How small can Cf¹⁵⁺ be?

The californium ion Cf¹⁵⁺ has 83 electrons and a fixed nucleus, with H = Σᵢ(−½∇ᵢ² − 98/rᵢ) + W (continuum, nonrelativistic, atomic units), where W sums 1/rᵢⱼ over 3403 pairs. What do bounds on energies prove about ⟨Σrᵢ⟩, ⟨Σrᵢ²⟩ and ⟨Σ1/rᵢ²⟩ in an exact ground state, of energy E?

Bounds are rounded outwards (lower ones down, upper ones up), as are the two percentages that pin ⟨Σ1/rᵢ²⟩. The gap and percentages come from the printed numbers.

The Hartree–Fock determinant [Xe] 4f¹⁴ 5d¹⁰ 5f⁵ ⁶H° gives E ≤ −29754. So for an observable A and any number t, a lower bound L on H + tA gives, in the ground state, t⟨A⟩ ≥ L − E ≥ L + 29754. Smearing the 83 electrons to Gaussians of width s lowers their repulsion, and their difference from a screening charge (charges q shaped like exp(−r²/a²)) has a positive Coulomb energy. Dropping that square gives Onsager's inequality W ≥ Σᵢu(rᵢ) − D, with u(r) = maxₛ[Σq erf(r/√(a² + s²))/r − 1/(√(2π)s)] and D = ΣΣqq′/√(π(a² + a′²)). That leaves independent electrons, whose lowest levels we add up. At t = 0, (q, a) = (3.3, 0.02), (13.2, 0.072), (33.5, 0.21), (32.8, 0.58) gives D ≤ 10607.70 (the unrounded sum of self-energies near 217, 965, 2132, 740 and cross terms near 658, 591, 210, 2248, 836, 2010). At a few radii, with one term for each Gaussian and the smeared electron's self-energy last, adding the terms as rounded:

r | best s | u(r) | screened charge 98 − ru
0.01 | 0.011 | 153 + 203 + 180 + 64 − 36 = 564 | 92.4
0.03 | 0.016 | 99 + 191 + 178 + 64 − 25 = 507 | 82.8
0.1 | 0.035 | 33.0 + 121.8 + 165.3 + 63.1 − 11.4 = 371.8 | 60.8
0.3 | 0.083 | 11.0 + 44.0 + 104.9 + 58.1 − 4.8 = 213.2 | 34.0
1 | 0.31 | 3.30 + 13.20 + 33.49 + 31.77 − 1.29 = 80.47 | 17.5

Lower bounds on the filled levels of −½∇² − 98/r + u are 1s² −4253.71, 2s² −762.06, 2p⁶ −741.41, 3s² −206.01, 3p⁶ −195.26, 3d¹⁰ −174.61, 4s² −62.60, 4p⁶ −57.41, 4d¹⁰ −47.53, 4f¹⁴ −33.67, 5s² −21.96, 5p⁶ −19.78, 5d¹⁰ −15.81, 5f⁵ −10.85, so E ≥ −19600.97 − 10607.70 ≥ −30209. That gap, 455 or 1.5% of the upper bound's size, gets divided by t, so t can't be small, while a large t distorts the atom.

The virial theorem puts the kinetic energy at T ≤ 30209. Hardy's inequality gives ⟨Σ1/rᵢ²⟩ ≤ 8T ≤ 241672. Filling oscillator shells, 2 × 1.5 + 6 × 2.5 + 12 × 3.5 + 20 × 4.5 + 30 × 5.5 + 13 × 6.5 = 399.5, gives ⟨Σrᵢ²⟩ ≥ 399.5²/2T ≥ 2.6. Filling hydrogenic ones gives ⟨Σ1/rᵢ⟩ ≤ 2√((2/2 + 8/8 + 18/18 + 32/32 + 23/50)T) ≤ 735, so ⟨Σrᵢ⟩ ≥ 83²/735 ≥ 9.3. Adding tA to the one-electron potential, and refitting the screening, gives, around the best t:

A | t | L | ⟨A⟩
Σ1/rᵢ² | −0.015 | −31034 | ≤ 85334
Σ1/rᵢ² | −0.03 | −31985 | ≤ 74367
Σ1/rᵢ² | −0.07 | −35569 | ≤ 83072
Σ1/rᵢ² | 0.03 | −28833 | ≥ 30700
Σ1/rᵢ² | 0.07 | −27381 | ≥ 33900
Σ1/rᵢ² | 0.15 | −25235 | ≥ 30126
Σrᵢ | 100 | −27630 | ≥ 21.2
Σrᵢ | 200 | −25380 | ≥ 21.8
Σrᵢ | 500 | −19574 | ≥ 20.3
Σrᵢ² | 100 | −29013 | ≥ 7.4
Σrᵢ² | 200 | −28115 | ≥ 8.1
Σrᵢ² | 500 | −26088 | ≥ 7.3

With the term 200r², (q, a) = (2.6, 0.018), (9.7, 0.058), (22.7, 0.15), (48.2, 0.34) gives D ≤ 12614.94 and, per electron, the lower bounds 1s² −4210.97, 2s² −721.48, 2p⁶ −700.30, 3s² −167.80, 3p⁶ −156.97, 3d¹⁰ −136.11, 4s² −18.29, 4p⁶ −13.26, 4d¹⁰ −3.93, 4f¹⁴ 8.16, 5s² 48.49, 5p⁶ 50.92, 5d¹⁰ 55.01, 5g⁵ 58.83, so H + tA ≥ −15499.67 − 12614.94 ≥ −28115. Hence ⟨Σrᵢ²⟩ ≥ (−28115 + 29754)/200 ≥ 8.1. Compared with t = 0, this filling has 5 more in 5g, with 5 fewer in 5f.

With the term 200r, (q, a) = (2.4, 0.017), (9.6, 0.055), (26.4, 0.15), (44.6, 0.34) gives D ≤ 13039.18 and, per electron, the lower bounds 1s² −4191.07, 2s² −697.07, 2p⁶ −676.89, 3s² −134.72, 3p⁶ −124.67, 3d¹⁰ −105.66, 4s² 24.45, 4p⁶ 29.15, 4d¹⁰ 37.72, 4f¹⁴ 48.50, 5s² 94.24, 5p⁶ 96.53, 5d¹⁰ 100.35, 5f⁵ 104.11, so H + tA ≥ −12339.97 − 13039.18 ≥ −25380. Hence ⟨Σrᵢ⟩ ≥ (−25380 + 29754)/200 ≥ 21.8.

The term −0.03/r² lowers the effective l of s states to √(¼ − 0.06) − ½ = −0.064. Then (q, a) = (3.1, 0.018), (13.3, 0.069), (33.6, 0.21), (32.5, 0.57) gives D ≤ 10688.25 and, per electron, the lower bounds 1s² −4919.29, 2s² −832.38, 2p⁶ −759.94, 3s² −222.40, 3p⁶ −199.57, 3d¹⁰ −176.60, 4s² −67.11, 4p⁶ −58.53, 4d¹⁰ −47.99, 4f¹⁴ −33.93, 5s² −23.40, 5p⁶ −20.24, 5d¹⁰ −16.09, 5f⁵ −11.08, so H + tA ≥ −21296.06 − 10688.25 ≥ −31985. Hence ⟨Σ1/rᵢ²⟩ ≤ (−31985 + 29754)/(−0.03) ≤ 74367.

For comparison, per electron in the determinant's (not canonical) orbitals:

subshell | ⟨1/r²⟩ | ⟨r⟩ | ⟨r²⟩
1s | 19026 | 0.0154 | 0.000318
2s | 2169 | 0.0643 | 0.00485
2p | 725 | 0.0542 | 0.00355
3s | 515 | 0.159 | 0.0289
3p | 173 | 0.151 | 0.0263
3d | 102 | 0.130 | 0.0197
4s | 144 | 0.335 | 0.126
4p | 48.3 | 0.334 | 0.126
4d | 27.4 | 0.328 | 0.123
4f | 17.2 | 0.310 | 0.111
5s | 39.6 | 0.674 | 0.506
5p | 13.1 | 0.696 | 0.540
5d | 6.87 | 0.747 | 0.627
5f | 3.50 | 0.869 | 0.861
sum over all 83 | 51165 | 30.6 | 19.1

So ⟨Σ1/rᵢ²⟩, of which 1s supplies 74%, is pinned between 66% and 146% of the determinant's value. The bound on ⟨Σrᵢ⟩ reaches 71% (from T alone, 30%), and that on ⟨Σrᵢ²⟩, of which 5d supplies 33%, reaches 42% (from T alone, 14%). Neither gets an upper bound, since for t < 0 the energy is unbounded below.